Driven Jaynes–Cummings model: third level of a sector

A doublet (σz = ±1, σ₊ = σ₋† = |↑⟩⟨↓|) couples to an untruncated oscillator a. In units of a's quantum,
H = a†a + 1.5σz + (aσ₊ + a†σ₋) + (σ₊ + σ₋).
Enclose the third-lowest eigenvalue E among the states that H connects to |0,↓⟩ (no quanta).

Bounds, which may include a small safety margin, are rounded outwards (lower ones down, upper ones up). Gaps come from the printed numbers.

aσ₊ annihilates |0,↓⟩, and σ₊ and a†σ₋ alternately generate |0,↓⟩, |0,↑⟩, |1,↓⟩, |1,↑⟩, |2,↓⟩, …. In this chain d(n) = ⟨n|H|n⟩ and β(n) = ⟨n−1|H|n⟩², counting sites from 0.
|j,↓⟩: d(2j) = j − 1.5, β(2j) = j.
|j,↑⟩: d(2j+1) = j + 1.5, β(2j+1) = 1.
Thus d = −1.5, 1.5, −0.5, 2.5, 0.5, 3.5, 1.5, 4.5, … and β = 0, 1, 1, 1, 2, 1, 3, 1, ….

For any weight q > 0, a link can lower the energy by at most qψ(n)² + (β/q)ψ(n−1)², by a completed square. So H ≥ diag R, with R(n) = d(n) − q(n) − β(n+1)/q(n+1) and q(0) = 0. For the tail, q(2j) = 0.4j and q(2j+1) = 2 give
R(2j) = j − 1.5 − 0.4j − 0.5 = 0.6j − 2,
R(2j+1) = j + 1.5 − 2 − 2.5 = j − 3.
Beyond site 10, R(n) ≥ R(12) = 1.6 ≥ x = −0.394, so there the pivots of H − x, eliminated inwards by p(n) = d(n) − x − β(n+1)/p(n+1), are at least q(n). From q(11) = 2, rounding down:
p(10): 3.894 − 1/2 → 3.394
p(9): 5.894 − 5/3.394 → 4.42
p(8): 2.894 − 1/4.42 → 2.667
p(7): 4.894 − 4/2.667 → 3.394
p(6): 1.894 − 1/3.394 → 1.599
p(5): 3.894 − 3/1.599 → 2.017
p(4): 0.894 − 1/2.017 → 0.398
p(3): 2.894 − 2/0.398 → −2.132
p(2): −0.106 + 1/2.132 → 0.363
p(1): 1.894 − 1/0.363 → −0.861
p(0): −1.106 + 1/0.861 → 0.055
With two negative pivots, Sylvester's law of inertia allows at most two levels below x, so E ≥ −0.394.

Cutting the chain after site 10 can only raise each level (Ritz). At x = −0.392, rounding up:
p(10): 3.892 → 3.892
p(9): 5.892 − 5/3.892 → 4.608
p(8): 2.892 − 1/4.608 → 2.675
p(7): 4.892 − 4/2.675 → 3.397
p(6): 1.892 − 1/3.397 → 1.598
p(5): 3.892 − 3/1.598 → 2.015
p(4): 0.892 − 1/2.015 → 0.396
p(3): 2.892 − 2/0.396 → −2.158
p(2): −0.108 + 1/2.158 → 0.356
p(1): 1.892 − 1/0.356 → −0.916
p(0): −1.108 + 1/0.916 → −0.016
Three are negative, so E < −0.392.

Likewise, with more digits and enough sites to converge, for levels 1 to 4:
level | uncoupled | lower | upper
1 | −1.5 | −1.8999 | −1.8998
2 | −0.5 | −1.1450 | −1.1449
3 | 0.5 | −0.3927 | −0.3926
4 | 1.5 | 0.3696 | 0.3697
Levels 2 and 3 stay at least 0.752 apart.

Levels 2 to 4 have the mean spacing D ≈ 0.757. Each row is a separate certificate, whose pivots keep more digits than the worked ones.
last site kept | lower (pivots) | upper (chain cut there) | gap/D | time
2 | −2.00 (tail) | 2.16 | 5.5 | 4 ms
3 | −1.00 (tail) | 2.01 | 4.0 | 3 ms
5 | −0.51 | −0.23 | 0.37 | 5 ms
8 | −0.3950 | −0.3913 | 0.0049 | 3 ms
10 | −0.392735 | −0.392672 | 8.3e-5 | 3 ms
13 | −0.392691887 | −0.392691828 | 7.8e-8 | 3 ms
(tail): set by the least R further out.

The uncertified eigenvector's largest weights are 48% on |2,↓⟩, 17% on |1,↓⟩ and 14% on |3,↓⟩, with ⟨a†a⟩ ≈ 1.87 and ⟨σz⟩ ≈ −0.622.